Gap at charge neutrality of a Dirac cone in a rectangular superlattice with plane group p2gg

In the infinite plane, H = σ·p + U + mσz with p = −i∇ and

U = 0
m = 0.2 + C₁ − C₂
C₁ = cos x cos y
C₂ = sin 2x sin y

The coordinates are the phases of the reciprocal basis vectors b₁ and b₂, the second anticlockwise of the first, and energies are in units of ħ|b₁| times the cone's velocity. Reciprocal vectors G = (h, j) have integer entries, and |G|² = h² + 1.5j². Number the bands in order as …, −1, 1, …, continuing from the bare cones. Bound Δ = min E₁(k) − max E₋₁(k).

Bounds, including those on ‖W‖ and |k| below, are rounded outwards (lower ones down, upper ones up). Percentages and bounds on Δ come from the printed numbers.

Subdivision bounds the two entries of W = U + mσz: −1.06 ≤ 0.2 + C₁ − C₂ ≤ 1.46 and −1.46 ≤ −0.2 − C₁ + C₂ ≤ 1.06. So ‖W‖ ≤ 1.46.

H has no lowest level, so a truncated matrix A gives no bound by itself. In the window |E| < 0.66, and for |k| ≤ 0.791, an omitted wave keeps a margin d = |G| − 0.791 − 1.46 − 0.66. If every d is positive, the omitted block of H − E has an inverse between ±1/d, even while W is being switched on. So by the Schur complement, with N states kept, bands −1 and 1 lie between levels N/2 and N/2 + 1 of A − R and the same levels of A + R, where R = Σ W|p⟩⟨p|W/d over the omitted states. A bound counts only if it falls inside the window. Where a coarse search puts the edges:

states | least d | E₋₁ at Γ, in A | certified | E₁ at Γ, in A | certified
18 | (√4 − 0.791) − 2.12 ≈ −0.91 | −0.1635 | no bound | 0.1635 | no bound
42 | (√9 − 0.791) − 2.12 ≈ 0.09 | −0.1526 | [−0.38, 0.37] | 0.1526 | [−0.37, 0.38]
102 | (√22 − 0.791) − 2.12 ≈ 1.78 | −0.1548 | [−0.1565, −0.1531] | 0.1548 | [0.1531, 0.1565]
166 | (√33 − 0.791) − 2.12 ≈ 2.83 | −0.15490 | [−0.15496, −0.15485] | 0.15490 | [0.15485, 0.15496]

In A, E₋₁ is too low with 18 states and too high with 42 states, and E₁ is too low with 42 states and too high with 18 states. The lattice's symmetries, with the spin turned to match and time reversed for each reflection, leave 1/4 of the zone, a quadrilateral with corners Γ = (0, 0), X = (1/2, 0), Y = (0, 1/2) and S = (1/2, 1/2).

k | bare cones | E₋₁ | E₁
Γ | 0, 0 | [−0.155, −0.154] | [0.154, 0.155]
X | −0.50, 0.50 | [−0.464, −0.463] | [0.463, 0.464]
Y | −0.61, 0.61 | [−0.538, −0.536] | [0.536, 0.538]
S | −0.79, 0.79 | [−0.568, −0.567] | [0.567, 0.568]

A is affine in k. On a triangle, the top Ritz value of A + R in the centre's states up to band −1 is convex, and so greatest at a corner. Six triangles give E₋₁ ≤ −0.093:

corners | top Ritz value there
Γ, (0, 1/4), (1/4, 1/4) | −0.093, −0.287, −0.346
Γ, (1/4, 0), (1/4, 1/4) | −0.101, −0.242, −0.337
(0, 1/4), Y, (1/4, 1/4) | −0.299, −0.519, −0.332
(1/4, 0), X, (1/4, 1/4) | −0.257, −0.440, −0.316
(1/4, 1/4), Y, S | −0.357, −0.484, −0.521
(1/4, 1/4), X, S | −0.358, −0.379, −0.513

For E₁, add to A − R a large multiple of the projector on the centre's states up to band −1. By its rank, the least eigenvalue is still at most the level that bounds E₁. That is concave, and so least at a corner. Six triangles give E₁ ≥ 0.093:

corners | least eigenvalue there
Γ, (0, 1/4), (1/4, 1/4) | 0.093, 0.287, 0.346
Γ, (1/4, 0), (1/4, 1/4) | 0.101, 0.242, 0.337
(0, 1/4), Y, (1/4, 1/4) | 0.299, 0.519, 0.332
(1/4, 0), X, (1/4, 1/4) | 0.257, 0.440, 0.316
(1/4, 1/4), Y, S | 0.357, 0.484, 0.521
(1/4, 1/4), X, S | 0.358, 0.378, 0.512

Conversely, E₋₁ ≥ −0.15496 at Γ and E₁ ≤ 0.15496 there too, so Δ ≤ 0.30992. The slack is the distance to that, as a share of its size. Now bisect the worst cell repeatedly, each half keeping its parent's bound if that is better.

triangles | max E₋₁ ≤ | min E₁ ≥ | Δ ≥ | slack | time
6 + 6 | −0.093 | 0.093 | 0.186 | 40% | 0.5 s
24 + 24 | −0.15459 | 0.15459 | 0.30918 | 0.24% | 2.4 s

So 0.30918 ≤ Δ ≤ 0.30992. Discarding the cells whose bounds rule them out puts the maximum within 0.02 of Γ and the minimum within 0.02 of Γ, up to symmetry.